Low levels of the soft-core Coulomb potential, bounded by tangent power laws

In the continuum in three dimensions, H = −½∇² + V(r) in atomic units, with V(r) = −1/√(r² + 4). A level (n,ℓ) has n radial nodes and angular momentum ℓ. Bound (0,0), (0,1), (1,1), (0,3), (2,0), (1,2), (0,4), (1,3) and (3,0), with errors relative to each level's binding energy.

Bounds are rounded outwards (lower ones down, upper ones up). Errors and gaps come from the printed numbers.

Here V′ = r/(4 + r²)^(3/2) is positive, and V″ = −2(r² − 2)/(4 + r²)^(5/2). If V is a convex function of h(r), each tangent c + a h lies below V and bounds every level from below, by min–max. Concavity gives upper bounds. Any contact radius t is valid. The tables round the best t, and give the tangent's a and c, the level in the potential a h, and the bound that results. Errors are measured from the middle of the node count's intervals, in the last table.

For h = −1/r, rV″ + 2V′ = 12r/(4 + r²)^(5/2) is positive, so V is convex in h. Then a = t³/(4 + t²)^(3/2) and c = −4/(4 + t²)^(3/2). The Coulomb levels give E ≥ c − 0.5a²/N², with N = n + ℓ + 1. This is best where t³V′ = t⁴/(4 + t²)^(3/2) equals N².
level | N | t | a | c | level of a h | lower | error
(0,0) | 1 | 2.3 | 0.4297 | −0.1413 | −0.0923 | −0.234 | 21%
(0,1) | 2 | 5 | 0.8004 | −0.02561 | −0.08008 | −0.1057 | 8.4%
(1,1) | 3 | 9.6 | 0.9383 | −0.00424 | −0.04891 | −0.0532 | 12%
(0,3) | 4 | 16.4 | 0.97810 | −0.000887 | −0.029896 | −0.03079 | 0.72%
(2,0) | 3 | 9.6 | 0.9383 | −0.00424 | −0.04891 | −0.0532 | 34%
(1,2) | 4 | 16.4 | 0.9781 | −0.00089 | −0.02990 | −0.0308 | 3.6%
(0,4) | 5 | 25 | 0.990476 | −0.0002536 | −0.0196209 | −0.019875 | 0.24%
(1,3) | 5 | 25 | 0.99048 | −0.000254 | −0.019621 | −0.01988 | 1.2%
(3,0) | 4 | 16.4 | 0.9781 | −0.00089 | −0.02990 | −0.0308 | 27%

For h = r², rV″ − V′ = −3r³/(4 + r²)^(5/2) is negative, so V is concave in h. Then a = 0.5/(4 + t²)^(3/2) and c = −0.5(8 + 3t²)/(4 + t²)^(3/2). The oscillator gives E ≤ c + M√(0.5a), with M = 4n + 2ℓ + 3. This is best where t³V′ = t⁴/(4 + t²)^(3/2) equals 0.25M².
level | M | t | a | c | level of a h | upper | error
(0,0) | 3 | 3.5 | 0.007633 | −0.3416 | 0.1853 | −0.156 | 19%
(0,1) | 5 | 7 | 0.0012959 | −0.20086 | 0.12727 | −0.0735 | 25%
(1,1) | 9 | 21 | 0.000053264 | −0.07089 | 0.04645 | −0.0244 | 48%
(0,3) | 9 | 21 | 0.000053264 | −0.07089 | 0.04645 | −0.0244 | 20%
(2,0) | 11 | 30 | 0.00001840 | −0.04982 | 0.03336 | −0.0164 | 59%
(1,2) | 11 | 30 | 0.00001840 | −0.04982 | 0.03336 | −0.0164 | 45%
(0,4) | 11 | 30 | 0.00001840 | −0.04982 | 0.03336 | −0.0164 | 17%
(1,3) | 13 | 42 | 6.726×10⁻⁶ | −0.03565 | 0.02384 | −0.0118 | 40%
(3,0) | 15 | 56 | 2.842×10⁻⁶ | −0.02676 | 0.01788 | −0.0088 | 64%

A validated node count gives the true levels. They are shown with the gap between the best bounds above, the uncertified mean radius, and the local power 1 + rV″/V′ there:
level | E between | envelope gap | ⟨r⟩ | power
(0,0) | −0.1931 and −0.1930 | 40% | 3.42 | −0.24
(0,1) | −0.09751 and −0.09750 | 33% | 6.50 | −0.74
(1,1) | −0.04737 and −0.04736 | 61% | 14.7 | −0.95
(0,3) | −0.030570 and −0.030569 | 21% | 18.5 | −0.97
(2,0) | −0.03985 and −0.03984 | 92% | 18.6 | −0.97
(1,2) | −0.029723 and −0.029722 | 48% | 22.2 | −0.98
(0,4) | −0.0198280 and −0.0198279 | 18% | 27.8 | −0.98
(1,3) | −0.019654 and −0.019653 | 41% | 32.2 | −0.99
(3,0) | −0.02432 and −0.02431 | 90% | 30.7 | −0.99

Of the eight steps between these levels in order of energy, the envelopes prove (0,0) < (0,1) and (0,1) < (1,1). Convexity in −1/r itself (Baumgartner–Grosse–Martin) puts (2,0) above (1,1), (1,2) above (0,3) and (1,3) above (0,4), in fact by 0.0075, 0.00085 and 0.00017. Concavity in r² puts (1,1) below (0,3), (2,0) below (1,2) and (1,2) below (0,4), in fact by 0.017, 0.010 and 0.0099.